Delsarte–Yudin bounds for 50 particles on the sphere S² with the Riesz repulsion 1/r²

N = 50 classical particles lie on the unit sphere in ℝ³, and r is the chord between two. The energy E sums 1/r² over all 1225 pairs, and E₀ is its minimum.

Bounds are rounded outwards (lower ones down, upper ones up) after allowing for numerical error, which can move even a round value. Gaps come from the printed bounds.

With t = x·y = 1 − r²/2, a pair has f(t) = 1/(2 − 2t). The zonal polynomials of S² are P₁ = t, P₂ = (3t² − 1)/2, P₃ = (5t³ − 3t)/2, P₄ = (35t⁴ − 30t² + 3)/8, P₅ = (63t⁵ − 70t³ + 15t)/8, P₆ = (231t⁶ − 315t⁴ + 105t² − 5)/16, P₇ = (429t⁷ − 693t⁵ + 315t³ − 35t)/16, … By the addition theorem, each structure factor S_k = 1 + (1/25) Σ_pairs P_k(t) is a sum of squares. For h = Σ c_k P_k,
E = 1250 c₀ − 25 h(1) + Σ_pairs (f − h) + 25 Σ_(k≥1) c_k S_k,
so E₀ ≥ 1250 c₀ − 25 h(1) if h ≤ f and c₁, c₂, … ≥ 0.

Where should h touch f? The uniform moments are ⟨t^j⟩ = 0, 1/3, 0, 1/5, 0, 1/7, 0, 1/9, 0, … If S₁ to S_m vanished, a particle's 49 partners would have Σ t^j = 50⟨t^j⟩ − 1 = −1, 47/3, −1, 9, −1, 43/7, −1, 41/9, −1, … up to j = m. Rule m, the Gauss or Radau quadrature for these sums, puts w partners at each root t of a polynomial. As f's derivatives are nonnegative, its Hermite interpolant there is an h ≤ f. Each has c_k ≥ 0, and proves E₀ ≥ 25 Σ w f. The last column is the rule's own 1 + Σ w P_(m+1)(t), which no real configuration can make negative. The table skips some m, and its entries are calculated from the unrounded t and w.
m | polynomial | t (w) | f(t) | lower bound | S_(m+1)
1 | 49t + 1 | −0.020 (49) | 0.4900 | 600 | −23
2 | (t + 1)(36t − 11) | −1 (12.23), 11/36 (36.77) | 0.2500, 0.7200 | 738 | −25
3 | 69t² + 3t − 22 | −0.587 (24.44), 0.543 (24.56) | 0.3151, 1.095 | 864 | −17
4 | (t + 1)(55t² − 19t − 11) | −1 (5.42), −0.307 (25.03), 0.652 (18.55) | 0.2500, 0.3826, 1.437 | 939 | −18
7 | 119t⁴ + 14t³ − 96t² − 6t + 9 | −0.866 (8.41), −0.361 (15.78), 0.298 (15.85), 0.812 (8.95) | 0.2680, 0.3673, 0.7122, 2.653 | 1077.0 | −11
9 | 315t⁵ + 63t⁴ − 322t³ − 42t² + 63t + 3 | −0.911 (5.64), −0.561 (11.4), −0.047 (13.61), 0.472 (11.68), 0.846 (6.67) | 0.2617, 0.3204, 0.4777, 0.9475, 3.243 | 1108.3 | −7.4
11 | 1617t⁶ + 693t⁵ − 1890t⁴ − 630t³ + 525t² + 105t − 20 | −0.940 (3.79), −0.699 (8.06), −0.318 (10.69), 0.127 (11.16), 0.545 (9.43), 0.857 (5.88) | 0.2577, 0.2943, 0.3794, 0.5726, 1.100, 3.486 | 1116.49 | −0.87
12 | (t + 1)(858t⁶ + 297t⁵ − 990t⁴ − 270t³ + 270t² + 45t − 10) | −1 (0.51), −0.913 (4.02), −0.672 (7.88), −0.300 (10.43), 0.135 (10.96), 0.548 (9.34), 0.857 (5.86) | 0.2500, 0.2614, 0.2990, 0.3845, 0.5779, 1.105, 3.492 | 1116.64 | 9.5
At m = 13, the rule has a root outside (−1, 1). Rule 12 has S₁₄ = 6.7, S₁₅ = −6.8, S₁₆ = 1.3, S₁₇ = −0.57, S₁₈ = 0.67.

For an explicit h of degree 7, round the nodes to −0.9, −0.9, −0.4, −0.4, 0.3, 0.3, 0.8, 0.8 (doubled where h is tangent). Calculated unrounded and shown to 4 decimals, f's divided differences are
order 0: 0.2632, 0.2632, 0.3571, 0.3571, 0.7143, 0.7143, 2.5, 2.5
order 1: 0.1385, 0.188, 0.2551, 0.5102, 1.0204, 3.5714, 12.5
order 2: 0.0989, 0.1343, 0.3644, 0.7289, 5.102, 17.8571
order 3: 0.0707, 0.1918, 0.5206, 3.6443, 25.5102
order 4: 0.101, 0.274, 2.6031, 18.2216
order 5: 0.1442, 1.37, 13.0154
order 6: 0.7211, 6.8502
order 7: 3.6054
h = 0.2632 + 0.1385(t + 0.9) + 0.0989(t + 0.9)² + 0.0707(t + 0.9)²(t + 0.4) + 0.101(t + 0.9)²(t + 0.4)² + 0.1442(t + 0.9)²(t + 0.4)²(t − 0.3) + 0.7211(t + 0.9)²(t + 0.4)²(t − 0.3)² + 3.6054(t + 0.9)²(t + 0.4)²(t − 0.3)²(t − 0.8)
= 0.4731 + 0.5254t + 1.0171t² + 0.3897t³ − 2.5959t⁴ − 0.7932t⁵ + 5.0475t⁶ + 3.6054t⁷
= 1.014 + 1.6211 P₁ + 1.5983 P₂ + 1.3329 P₃ + 0.9799 P₄ + 0.6388 P₅ + 0.3496 P₆ + 0.1345 P₇.
Here f − h = (t + 0.9)²(t + 0.4)²(t − 0.3)²(t − 0.8)² f⁽⁸⁾(ξ)/40320 ≥ 0, h(1) = 7.669 and E₀ ≥ 1075.

Rule 12 violates S₁₅ ≥ 0. Linear programs go further, with h ≤ f proved in interval arithmetic.
degree | k > 12 held at S_k ≈ 0 | nearest shells t (w) with w ≥ 0.01, uncertified | lower bound | next S_k ≤ −0.002 (k ≤ 34) | seconds
15 | 15 | 0.148 (10.43), 0.55 (9.22), 0.857 (5.84) | 1116.75 | S₁₆ = −2.9 | 0.07
16 | 15, 16 | 0.164 (9.48), 0.552 (9.13), 0.857 (5.84) | 1116.80 | S₁₇ = −4.7 | 0.07
17 | 15, 16, 17 | 0.269 (4.66), 0.561 (8.54), 0.858 (5.78) | 1117.12 | S₁₈ = −2.6 | 0.07
18 | 15, 16, 17, 18 | 0.337 (3.4), 0.566 (8.12), 0.858 (5.77) | 1117.18 | S₁₉ = −4.0 | 0.08
34 | 15, 16, 17, 18, 19, 20, 21, 26, 30, 31, 32 | 0.488 (5.43), 0.606 (4.44), 0.859 (5.68) | 1117.54 | – | 0.1

The best of 1000 numerical descents has, numerically, the point group D6d, 5 kinds of site (12 + 12 + 12 + 12 + 2) and the Delaunay coordinations 5 (×12), 6 (×38), with t from −1 to 0.876. Its verified energy gives 1117.54 ≤ E₀ ≤ 1119.60. Relative to the upper bound, the gap is 46% at degree 1, 34% at 2, 23% at 3, 16% at 4, 3.8% at 7, 1.0% at 9, 0.28% at 11, 0.26% at 12, 0.25% at 15, 0.25% at 16, 0.22% at 17, 0.22% at 18 and 0.18% at 34.

Of the remaining gap of 2.06, Σ (f − h) supplies 55.2% (all shares are uncertified, and from unrounded values). Here the trial's pairs are assigned to the relaxed optimum's nearest shell in t, for the first 7 of 12:
r | partners, relaxed | partners, trial | share of gap
0.532 | 5.68 | 5.76 | 44.5%
0.888 | 4.44 | 4.32 | 1.4%
1.012 | 5.43 | 6 | 0.2%
1.223 | 0.44 | 1.44 | under 0.1%
1.293 | 6.42 | 5.28 | under 0.1%
1.405 | 4.71 | 4.32 | under 0.1%
1.562 | 1.15 | 1.44 | under 0.1%
The S_k supply 44.8%, with 13.3% from those that the next table leaves out. Forbidding P_k at degree 34 adds the last column to the relative gap. A 0 means zero within the solvers' tolerance.
k | c_k | relaxed S_k | trial S_k | share of gap | loss
1 | 1.95 | 0 | 0 | 0% | 67%
2 | 2.09 | 0 | 0.00033 | 0.8% | 42%
4 | 1.63 | 0 | 0.0022 | 4.3% | 20%
9 | 0.220 | 0 | 0.051 | 13.8% | 1.6%
10 | 0.0967 | 0 | 0.0049 | 0.6% | 0.72%
11 | 0.0352 | 0 | 0.018 | 0.8% | 0.21%
12 | 0 | 1.6 | 2.7 | 0% | 0
13 | 0 | 8.3 | 6.5 | 0% | 0
14 | 0 | 1.3 | 1.1 | 0% | 0
15 | 0.0130 | 0 | 0.15 | 2.4% | 0.050%
16 | 0.0133 | 0 | 0.54 | 8.8% | 0.034%

No slack term can exceed the gap, so a ground state has every r ≥ 0.32 (by interval bounds on the last f − h; the trial's least is 0.499) and S₁ ≤ 2.06/(25c₁) ≤ 0.043, or |Σx| ≤ 1.5.